Moment hierarchy for a compass-type model on the J₁–J₂ square lattice, K = (−1, −0.4)

Spins 1/2 with Pauli matrices σ = (X, Y, Z) sit on the infinite J₁–J₂ square lattice. Its 2D cell has two sites (A1, A2), and A2(1,0) is A2 shifted by (1,0) cells. Each cell's eight bonds form two symmetry classes:
class 1, K₁ = −1: x-bonds A1–A2(1,0), A1–A2(0,1); y-bonds A1–A2, A1–A2(1,1) (first neighbours, making a connected net)
class 2, K₂ = −0.4: x-bonds A1–A1(1,0), A2–A2(0,1); y-bonds A1–A1(0,1), A2–A2(1,0) (second neighbours, making separate nets)
H = Σ K σᵞᵢσᵞⱼ counts each bond once. Here γ is the bond's own axis. Bound the ground-state energy per site, e.

Bounds and proved ranges are rounded outwards (lower ends down, upper ends up). Gaps and percentages come from the printed numbers.

Let k₁, k₂ be the means of ⟨σᵞσᵞ⟩ over each class. Then e = −2k₁ − 0.8 k₂. A symmetry that permutes the bonds' axes permutes X, Y and Z with them, by a rotation that includes time reversal if the permutation is odd. Squares give a first bound. Products are symmetrized, so that anticommuting strings cancel, and a string outside H is bounded by ±1.
Call A1 site 0 and A2(1,0), A2(0,1), A2, A2(1,1), A1(1,0), A1(−1,0), A1(0,1), A1(0,−1) sites 1 to 8, with T₁ = X₀X₁+X₀X₂+Y₀Y₃+Y₀Y₄ and T₂ = X₀X₅+X₀X₆+Y₀Y₇+Y₀Y₈. For V = −3.9 + T₁ + 0.4 T₂,
  0 ≤ V² = 15.21 − 7.8 T₁ − 3.12 T₂ + T₁² + 0.8 T₁T₂ + 0.16 T₂².
On average T₁ = 4k₁, T₂ = 4k₂, T₁² ≤ 8, T₁T₂ ≤ 8 and T₂² ≤ 8, so −31.2 k₁ − 12.48 k₂ ≥ −30.89.
Multiplying by 5/78 gives e ≥ −1.9802.

Any state bounds e from above. These repeat a unit along the given cell vectors, perhaps with commuting or disjoint gates on top, so that interval arithmetic can evaluate them on the infinite lattice.
optimized unit | repeated by | e ≤
two unentangled spins | (1,0) (0,1) | −1.4 + 10⁻⁶
two spins with 8 commuting gates exp(−iθSᶻSᶻ), one a bond, in local axes | (1,0) (0,1) | −1.5042
one 16-site cluster | (2,−2) (1,3) | −1.4802
one 16-site cluster joined by three 4-site gates | (2,−2) (1,3) | −1.5088

The matrix ⟨P†Q⟩ over any list of operators is positive semidefinite in every state. A ground state averaged over symmetries keeps its energy, so entries can be equated under translations and 8 point operations, and many vanish or coincide by spin symmetries and time reversal. Optimizing over the remaining entries, or moments, is a semidefinite program, whose dual certificate is verified in interval arithmetic. The list is centred on A1, with 1 included, and reach is the sum of an operator's sites' distances from the centre, in bonds. For example, with A1, A2(1,0), A2, A1(1,0) as sites 0 to 3, the matrix's real part includes
P \ Q | X₀ | X₁ | X₃ | iZ₀Y₂
X₀ | 1 | k₁ | k₂ | k₁
X₁ | k₁ | 1 | ⟨X₁X₃⟩ | 0
X₃ | k₂ | ⟨X₁X₃⟩ | 1 | 0
iZ₀Y₂ | k₁ | 0 | 0 | 1

rung | operators added (how many) | moments | e ≥ | relative gap to −1.5088 | uncertified k₁, k₂ | seconds
1 | X, Y, Z to reach 1 (27); H's own bond strings to reach 1 (8) | 15 | −1.9800 | 31% | 0.71, 0.71 | <0.1
2 | X, Y, Z to reach 6 (507); H's own bond strings to reach 6 (156) | 656 | −1.9800 | 31% | 0.71, 0.71 | 2
3 | other Pauli strings on bonds to reach 2 (160) | 1310 | −1.5600 | 3.4% | 0.58, 0.50 | 5
4 | X, Y, Z to reach 7 (675); H's own bond strings to reach 7 (236); other Pauli strings on bonds to reach 5 (1024) | 5677 | −1.5577 | 3.2% | 0.58, 0.50 | 130

Starting from rung 3's −1.5600, each group of operators is either dropped or extended by one shell, and the extensions' gains were used to choose rung 4:
operators | e ≥ if dropped | next reach (how many) | moments | e ≥ if extended
X, Y, Z | −1.6491 | 7 (675) | 1433 | −1.5589
H's own bond strings | −1.5600 | 7 (236) | 1672 | −1.5600
other Pauli strings on bonds | −1.9800 | 3 (416) | 2456 | −1.5590
Dropping other Pauli strings on bonds costs most, 0.42 or 820% of that rung's gap.

Rung 4 raises the −1.9802 worked out above to −1.5577, with a separate certificate that isn't printed. So −1.5577 ≤ e ≤ −1.5088, which is 0.1088 to 0.1577 below the unentangled state's −1.4. Diagonalizing 16 sites with periods (2,2) (2,−2) gives an uncertified −1.5441. Minimizing and maximizing a mean under rung 3 and e ≤ −1.5088 bounds it too.
symmetry-averaged mean | rung 4, uncertified | best trial state | proved range
k₁ | 0.577 | 0.554 | 0.528 to 0.600
k₂ | 0.504 | 0.502 | 0.387 to 0.564

At other values of K₂, rung 3 and a state with commuting gates, its repeating unit and angles chosen afresh for each row, give these bounds, beside the rung's uncertified means:
K₂ | e ≥ | e ≤ | relative gap | k₁ | k₂
−1 | −2.1946 | −2.1274 | 3.2% | 0.55 | 0.55
−0.8 | −1.9779 | −1.9161 | 3.2% | 0.56 | 0.54
−0.6 | −1.7659 | −1.7080 | 3.4% | 0.57 | 0.52
−0.2 | −1.3649 | −1.3070 | 4.4% | 0.59 | 0.46
0 | −1.2197 | −1.1211 | 8.8% | 0.61 | 0.00
0.4 | −1.5600 | −1.5042 | 3.7% | 0.58 | −0.50